Weighted clusters for the SU(3) Heisenberg model on the line graph of the hyperhoneycomb lattice, J = (1, 1)

SU(3) spins, each with three colours, sit on the infinite line graph of the hyperhoneycomb lattice (a site on each of its bonds, with two sites joined if those bonds meet). Its 3D cell has six sites (A1 to A4, B1, B2), and B2(0,−1,0) is B2 shifted by (0,−1,0) cells. Each cell's twelve bonds form two symmetry classes:
class 1, J₁ = 1: A1–B1, A1–B2, A2–B1, A2–B2(0,−1,0), A3–B1, A3–B2(1,0,−1), A4–B1, A4–B2(0,0,−1) (making a connected net)
class 2, J₂ = 1: A1–A2, A1–A2(0,1,0), A3–A4, A3–A4(1,0,0) (making chains)
H = Σ J Pᵢⱼ counts each bond once. Pᵢⱼ swaps two sites' colours. Bound the ground-state energy per site, e.

Bounds are rounded outwards (lower ones down, upper ones up). Unless stated otherwise, gaps and percentages come from the printed numbers.

Let p₁, p₂ be the means of ⟨P⟩ over each class. Then e = (4/3)p₁ + (2/3)p₂. The contents of Young diagrams with at most three rows show 4p₁ ≥ −2 on a four-arm star (B1, A1, A2, A3, A4) and 2p₁ + 2p₂ ≥ −2 on a four-arm star (A1, A2, B1, B2, A2(0,1,0)). Multiplying by 1/6 and 1/3 and summing gives e ≥ −1.0000.

Any state bounds e from above. These repeat a unit along the given cell vectors, perhaps with commuting or disjoint gates on top, so that interval arithmetic can evaluate them on the infinite lattice.
optimized unit | repeated by | e ≤
six unentangled spins | (1,0,0) (0,1,0) (0,0,1) | 10⁻⁶
two 9-site clusters | (1,2,0) (1,−1,0) (0,1,−1) | −0.7166
two 9-site clusters joined by four 3-site gates | (1,2,0) (1,−1,0) (0,1,−1) | −0.7166

For Anderson's cluster bound, spread one cell's total couplings, 8 for p₁ and 4 for p₂, over the matching terms in a cluster, to make an operator W. Averaged over its symmetry copies, ⟨W⟩ = 6e in the ground state, so e ≥ λ/6 for its lowest eigenvalue λ. The weights can be tuned, and other terms added with weights that cancel over equivalent places, since neither changes that average. These are five of 38 clusters tried with tuned weights, each the best trade-off of bound and simplicity in its size range, except IV, picked as a weaker contrast:
I, A1 with its four neighbours: A1, B1, B2, A2, A2(0,1,0)
II, B1 with its four neighbours and two further sites: B1, A1, A2, A3, A4, A2(0,1,0), B2
III, a class-1 bond with its five neighbours and two further sites: A1, B1, A2, A2(0,1,0), B2, B1(0,1,0), A3, A4, A1(0,1,0)
IV, B1 with its four neighbours and four further sites: B1, A1, A2, A3, A4, B2, B2(0,−1,0), B2(0,0,−1), B2(1,0,−1)
V, a class-1 bond with its five neighbours and three further sites: A1, B1, A2, A2(0,1,0), B2, B1(0,1,0), A3, A4, A1(0,1,0), A1(0,−1,0)

The table has certified lower bounds on e, with the number of free weights in brackets. The gap is from a row's best bound to the best trial state's energy, relative to 1.3833, that state's depth below the infinite-temperature energy 2/3.
cluster | sites | bonds by class | equal weights | tuned weights | added pair terms | added three-site terms | gap | seconds
I | 5 | 4+2 | −1.3334 | −1.1112 (1) | none free | none free | 29% | <0.1
II | 7 | 6+3 | −1.2821 | −0.9898 (6) | −0.9884 (8) | −0.9859 (16) | 19% | 0.3
III | 9 | 8+4 | −1.2406 | −0.9734 (9) | −0.9561 (16) | −0.9512 (40) | 17% | 2
IV | 9 | 8+2 | −1.1624 | −1.1618 (1) | none free | none free | 32% | 0.2
V | 10 | 8+5 | −1.2083 | −0.9568 (10) | −0.9464 (22) | not run | 17% | 2
On V, tuned weights close 51% of the gap from −1.2083 and added pair terms 2.1%. The 7 sites of II beat the 9 of IV by 0.1759.

Number the sites of V from 1 to 10. Each row's terms share its weight evenly.
for | terms | equal weight | mean in a ground state of that W | tuned weight
p₁ | 1–2 | 1 | −0.031 | 2.302
p₁ | 1–5 | 1 | −0.817 | 1.047
p₁ | 2–3 | 1 | −0.097 | 1.212
p₁ | 2–7, 2–8 | 2 | −0.860 | 2.167
p₁ | 4–5 | 1 | −0.418 | 0.581
p₁ | 4–6 | 1 | −0.670 | 0.72
p₁ | 6–9 | 1 | −0.999 | −0.029
p₂ | 1–3 | 0.8 | −0.478 | 1.096
p₂ | 1–4 | 0.8 | −0.211 | 1.889
p₂ | 3–10 | 0.8 | −0.801 | 0.418
p₂ | 4–9 | 0.8 | −0.632 | 0.72
p₂ | 7–8 | 0.8 | −1.000 | −0.123
Equal weights let p₁ be −0.999 on 6–9 but −0.031 on the equivalent 1–2. Tuning gives these two terms the weights −0.029 and 2.3, and both means become −0.484 in a mixture of the tuned W's lowest states. For the Young diagrams [4,3,3], [4,4,2], [5,3,2], [6,2,2], [5,4,1], W's lowest levels are −5.7410, −5.7405, −5.7405, −5.7332, −5.2586, and no other sector goes below the least of them. With these rounded weights, interval Cholesky factorization proves W ≥ −5.7411, so e ≥ −0.9569. The table's −0.9568 comes from a separate certificate, with the weights tuned to seven decimals.

That optimum still tells apart operators that the lattice makes equivalent. Added terms equalize the sets (a), (b) and (c) in turn, each the best of up to four tried, using eight of the twelve further free weights.
set | added terms | mean just before its turn | weight
(a) | P on 1–9 | 0.414 | 0.091
(a) | P on 1–10 | 0.299 | −0.21
(a) | P on 3–4 | 0.654 | 0.119
(b) | P on 2–9 | 0.283 | 0.169
(b) | P on 3–6 | 0.221 | −0.059
(b) | P on 5–10 | 0.121 | −0.11
(c) | P on 1–6 | 0.406 | −0.096
(c) | P on 2–4 | 0.453 | 0.112
(c) | P on 2–10 | 0.453 | 0.102
(c) | P on 3–5 | 0.376 | −0.169
(c) | P on 5–9 | 0.471 | 0.051
The twelve earlier weights are now 2.185, 0.918, 1.08, 2.186, 0.744, 0.883, 0.004, 1.078, 1.927, 0.246, 0.801, −0.052. With this rounding, W ≥ −5.6905, so e ≥ −0.9485, a gain of 0.0084. With unrounded weights, the three steps bring 64%, 17% and 19% of the gain. The table's −0.9464 comes from a separate certificate, with all 22 free weights tuned to seven decimals.

The best lower bound is the table's entry for V with added pair terms, whose certificate isn't printed. So −0.9464 ≤ e ≤ −0.7166, which is 0.7166 to 0.9464 below the unentangled state's 0.
uncertified mean | optimum of cluster V | best trial state | difference × coefficient in e
p₁ | −0.4776 | −0.3583 | 0.1591
p₂ | −0.4643 | −0.3583 | 0.0707
The last column adds up to 0.2298, which is cluster V's gap.

Retuning cluster III, without added terms, at other values of J₂ gives these bounds, beside its uncertified means:
J₂ | e ≥ | p₁ | p₂
0.25 | −0.7382 | −0.50 | −0.45
0.5 | −0.8145 | −0.49 | −0.47
0.75 | −0.8931 | −0.49 | −0.48
1.25 | −1.0550 | −0.48 | −0.49
1.5 | −1.1377 | −0.48 | −0.50
2 | −1.3063 | −0.47 | −0.51
Used as a trial state at another J₂, the original ground state has energy e + ((2/3)p₂)(J₂ − 1), which can't be below that row's bound. Since e ≤ −0.7166, J₂ = 2 gives p₂ ≥ (−1.3063 + 0.7166)/(2/3) ≥ −0.885 and J₂ = 0.25 gives p₂ ≤ (−0.7382 + 0.7166)/(−0.5) ≤ 0.044.